Exactly solvable pieces for the spin-3/2 Heisenberg model on a bond-depleted kagome lattice, J = (1/2, 3/4, −1)

Spins 3/2 sit on an infinite kagome lattice with 1/6 of its bonds removed. Its 2D cell has six sites (A1, A2, B1, B2, C1, C2), and B2(1,0) is B2 shifted by (1,0) cells. Each cell's ten bonds form three symmetry classes:
class 1, J₁ = 1/2: A1–B1, A1–B2, A2–B1, A2–B2(1,0) (making chains)
class 2, J₂ = 3/4: A1–C1, A1–C2, A2–C1(1,1), A2–C2(0,1) (making chains)
class 3, J₃ = −1: B1–B2, B1–B2(1,0) (making chains)
H = Σ J Sᵢ·Sⱼ counts each bond once, with ħ = 1. Bound the ground-state energy per site, e.

Decimal bounds are rounded outwards (lower ones down, upper ones up). Gaps and percentages come from the printed numbers.

Let cₖ be the mean of ⟨S·S⟩ over class k. The classes have 2/3, 2/3 and 1/3 bonds per site, so e = (1/3)c₁ + (1/2)c₂ − (1/3)c₃. An operator inequality on a small piece, averaged over its symmetry copies, constrains c₁, c₂ and c₃ in any state. Minimizing e under such constraints gives a lower bound. A piece's sites are numbered as listed, and a sum of spins shares its letter with its quantum number.

Single bonds allow −15/4 ≤ c₁, c₂, c₃ ≤ 9/4, so e ≥ −31/8, with the optimum c = (−15/4, −15/4, 9/4).

Stars.
(a) On the three-arm star {A1, B1, C1, C2}, K = S₂+S₃+S₄ and T = S₁+K give S₁·K = (1/2)T(T+1) − (1/2)K(K+1) − 15/8, with minimum −33/4 at (K, T) = (9/2, 3) (next −27/4 at (7/2, 2), then −21/4 at (5/2, 1)). Its bonds 1–2 (class 1) and 1–3, 1–4 (class 2) give c₁ + 2c₂ ≥ −33/4, which the last optimum's −45/4 violates.
(b) On the four-arm star {A1, B1, B2, C1, C2}, K = S₂+S₃+S₄+S₅ and T = S₁+K give S₁·K = (1/2)T(T+1) − (1/2)K(K+1) − 15/8, with minimum −21/2 at (K, T) = (6, 9/2) (next −9 at (5, 7/2), then −15/2 at (4, 5/2)). Its bonds 1–2, 1–3 (class 1) and 1–4, 1–5 (class 2) give 2c₁ + 2c₂ ≥ −21/2, which the last optimum's −15 violates.
By c₃ ≤ 9/4, (a) and (b), e = (1/3)(−c₃) + (1/6)(c₁ + 2c₂) + (1/12)(2c₁ + 2c₂) ≥ −3/4 − 11/8 − 7/8 = −3, now at c = (−9/4, −3, 9/4).

Simplices gain nothing, as c = (−9/4, −3, 9/4) still satisfies the one inequality kept for these pieces: 2c₁ + c₃ ≥ −21/4, from equal weights on the triangle {A1, B1, B2}.

Pieces with weighted inner bonds.
(c) On the 5-site piece {A1, C1, C2, B1, B2}, K = S₄+S₅, L = S₂+S₃+K and T = S₁+L give 2S₁·L + S₄·S₅ = T(T+1) − L(L+1) + (1/2)K(K+1) − 15/2, with minimum −75/4 at (K, L, T) = (2, 5, 7/2) and (3, 6, 9/2) (next −71/4 at (1, 4, 5/2)). Its bonds 1–4, 1–5 (class 1), 1–2, 1–3 (class 2) and 4–5 (class 3), counted with their weights, give 4c₁ + 4c₂ + c₃ ≥ −75/4, which the last optimum's −75/4 just meets.
They gain nothing, as c = (−9/4, −3, 9/4) still satisfies all 33 inequalities kept for these pieces. The others aren't listed here.

Trial states give upper bounds.
Put B1, B2, C1 and C2 down and A1 and A2 up in every cell. Then 4 of 4, 4 of 4 and 0 of 2 bonds are antiparallel, so c = (−9/4, −9/4, 9/4) and e ≤ −21/8 = −2.625.
On each antiparallel bond, with i up and j down, now apply exp(−2iθ SˣᵢSʸⱼ), and write s = sin θ, u = cos θ. These gates commute, and a partner of spin S shortens a site's mean spin by u^(2S). Summing 2S over a site's partners gives m = 12 (A1, A2) and 6 (B1, B2, C1, C2). With g = uᵐ⁻¹, a gated bond's ⟨S·S⟩ is multiplied by gᵢgⱼ + s(gᵢ + gⱼ), and any other's by u^(2S) for each partner that its ends don't share:
  c₁ = −(9/4)u¹⁶ − (9/4)su⁵ − (9/4)su¹¹
  c₂ = −(9/4)u¹⁶ − (9/4)su⁵ − (9/4)su¹¹
  c₃ = (9/4)u⁶
At s = 0.1, c ≈ (−2.5085, −2.5085, 2.1832) and e ≤ −2.8181.

Each row keeps the pieces above it, except in the last column. Gaps run from the exact fractions above to the −2.8181 of the gated state, relative to its magnitude.
pieces added | inequalities kept for these pieces (the strongest for each left side) | e ≥ | gap | e ≥ from these and single bonds
single bonds | 6 | −3.8750 | 38% | −3.8750
stars | 9 | −3.0000 | 6.5% | −3.0000
simplices | 1 | −3.0000 | 6.5% | −3.8750
pieces with weighted inner bonds | 33 | −3.0000 | 6.5% | −3.1250
The last column also rests on:
  for pieces with weighted inner bonds, e = (1/6)c₂ + (5/12)(−c₃) + (1/12)(4c₁ + 4c₂ + c₃) ≥ −5/8 − 15/16 − 25/16 = −25/8
Of the inequalities kept in all rows together, 39 aren't printed above, as no bound in the table needs them.

So −3.0000 ≤ e ≤ −2.8181. The gated state leaves slack 0.0668 in c₃ ≤ 9/4, 0.7245 in (a) and 0.4660 in (b). Multiplied by 1/3, 1/6 and 1/12, that is 12%, 66% and 21% of the gap of 0.1819 (99% in all, owing to rounding). With e ≤ −2.8181, single bonds and the lettered inequalities force −3.342 ≤ c₁ ≤ −0.579; c₂ ≤ −1.908; c₃ ≥ 1.764.

Varying J₁ alone also uses:
  2c₁ ≥ −6, from equal weights on the two-arm star {A1, B1, B2}
  2c₂ ≥ −6, from equal weights on the two-arm star {A1, C1, C2}
The bound is then a broken line:
J₁ | optimal c | e ≥
0 to 3/4 | (−9/4, −3, 9/4) | −9/4 − (3/2)J₁
3/4 to 2 | (−3, −9/4, 9/4) | −15/8 − 2J₁